A Landau-level droplet of ten bosons at L = 25 with V₀, V₂ and V₄ repulsion: bounds from smaller clusters

Ten bosons in the plane are restricted to one Landau level, with orbitals of angular momentum 0, 1, 2, … and total angular momentum L = 25, which leaves 1,455 states. A pair of relative angular momentum m (even) has the energy V_m = 1 at m = 0, 0.5 at m = 2, 0.25 at m = 4 and 0 beyond. Bound the least interaction energy E.

Bounds are rounded outwards (lower ones down, upper ones up), the certificate's constant down, and the first term of each S(x) up. Gaps come from the printed numbers.

The energy is Σ V_m n_m, where n_m ≥ 0 is the mean number of pairs with that m, so conditions on the n_m bound it from below. The m of the 45 pairs sum to 10/2 times the part of L that isn't in the centre of mass, so Σ m n_m ≤ 10·25/2 = 125, a mean m ≤ 25/9. The optimum, on the convex hull of V_m, is n₂ = 36.25 and n₆ = 8.75, with V₂ = 0.5 and V₆ = 0, so E ≥ 36.25·0.5 + 8.75·0 → 18.12.

The guiding-centre structure factor at wave number √x is a mean square. Averaged over directions, that says S(x) = 5 exp(x/2) + Σ n_m L_m(x) ≥ 0, with Laguerre's L_m. With the first term rounded up, that optimum has S(1.2) ≈ 9.12 + 36.25·(−0.680) + 8.75·0.016 ≈ −15.4. Imposing it at 19 points up to x = 5 gives 20.02, at n₀ ≈ 7.59, n₂ ≈ 24.86 and n₆ ≈ 12.55 (rounded afterwards). The rounded certificate is V_m ≥ 0.8764 − 0.1464 m + 0.1233 L_m(1.2) for m = 0, 2, …, 24, so E ≥ 45·0.8764 − 0.1464·125 − 0.1233·9.12 ≥ 20.01. The unrounded certificate, which isn't printed, proves the stronger 20.02.

Clusters give another bound. Let e_k(M) be the least energy of k particles with angular momentum M. Any k of the ten have the same energy per pair as the whole, and a mean internal M ≤ 25(k − 1)/9, so the lower convex hull of e_k over all M ≤ 25 bounds that energy. Only M near the mean are listed, but the hull also takes in the others, bounded by diagonalization or by the hull for k − 1.
k = 3, mean M ≤ 50/9: for M = 1 to 10, e₃ ≥ 3, 2.25, 1.875, 1.7812, 1.5468, 1.125, 1.1249, 0.8437, 0.5856, 0.5856. The one internal state at M = 3 has (3 V₀ + 9 V₂)/4. The hull rests on M = 3 and 6, so E ≥ (45/3)·[(4/27)·1.875 + (23/27)·1.125] ≥ 18.54.
k = 4, mean M ≤ 25/3: for M = 4 to 13, e₄ ≥ 4, 3.9999, 3.3454, 3.0937, 2.683, 2.4776, 2.3307, 2.0061, 1.669, 1.669. The hull rests on M = 8 and 12, so E ≥ (45/6)·[(11/12)·2.683 + (1/12)·1.669] ≥ 19.48.
k = 5, mean M ≤ 100/9: for M = 7 to 16, e₅ ≥ 6.1992, 5.6017, 5.2526, 4.8575, 4.608, 4.1431, 3.9906, 3.6121, 3.2369, 3.2259. The hull rests on M = 10 and 12, so E ≥ (45/10)·[(4/9)·4.8575 + (5/9)·4.1431] ≥ 20.07.
k = 6, mean M ≤ 125/9: for M = 9 to 18, e₆ ≥ 9.022, 8.4837, 8.1176, 7.5616, 7.3401, 6.781, 6.3152, 6.1342, 5.7239, 5.2382. The hull rests on M = 12 and 15, so E ≥ (45/15)·[(10/27)·7.5616 + (17/27)·6.3152] ≥ 20.33.
k = 7, mean M ≤ 50/3: for M = 12 to 21, e₇ ≥ 11.9673, 11.594, 10.8831, 10.4035, 10.0242, 9.4981, 8.9408, 8.7783, 8.2436, 7.6981. The hull rests on M = 14 and 18, so E ≥ (45/21)·[(1/3)·10.8831 + (2/3)·8.9408] ≥ 20.54.
k = 8, mean M ≤ 175/9: for M = 15 to 24, e₈ ≥ 15.4627, 14.8136, 14.2972, 13.6405, 13.2814, 12.6415, 12.0238, 11.8256, 11.2498, 10.6075. The hull rests on M = 18 and 21, so E ≥ (45/28)·[(14/27)·13.6405 + (13/27)·12.0238] ≥ 20.67.

From above, the best single configuration, in the orbitals 0¹ 1¹ 3⁸ (exponents are occupations), has n₀, n₂, …, n₁₄ ≈ 15.75, 11.25, 9.25, 8.75, 0, 0, 0, 0 and, from all its unrounded n_m, E ≤ 23.69. Diagonalization gives 11.53, 15.57, 7.23, 10.21, 0.43, 0.01, 0.002, 4×10⁻⁵ and E ≤ 21.13.
bound | largest matrix | E ≥ | gap/21.13 | time
pairs | 1 | 18.12 | 14% | –
pairs and S(x) | 1 | 20.02 | 5.3% | 10 ms
k = 3 | 19 | 18.54 | 12% | 20 ms
k = 4 | 72 | 19.48 | 7.8% | 20 ms
k = 5 | 101 | 20.07 | 5.0% | 30 ms
k = 6 | 331 | 20.33 | 3.8% | 70 ms
k = 7 | 860 | 20.54 | 2.8% | 0.5 s
k = 8 | 919 | 20.67 | 2.2% | 0.6 s

For L = 22 to 27, the best of these methods, rerun at each L, put E in [22.76, 23.04], [22.02, 22.30], [21.34, 21.51], [20.67, 21.13], [19.99, 20.33], [19.32, 19.54]. So it falls strictly on reaching L = 23, 24, 25, 26 and 27, where the lowest state can't be a centre-of-mass excitation.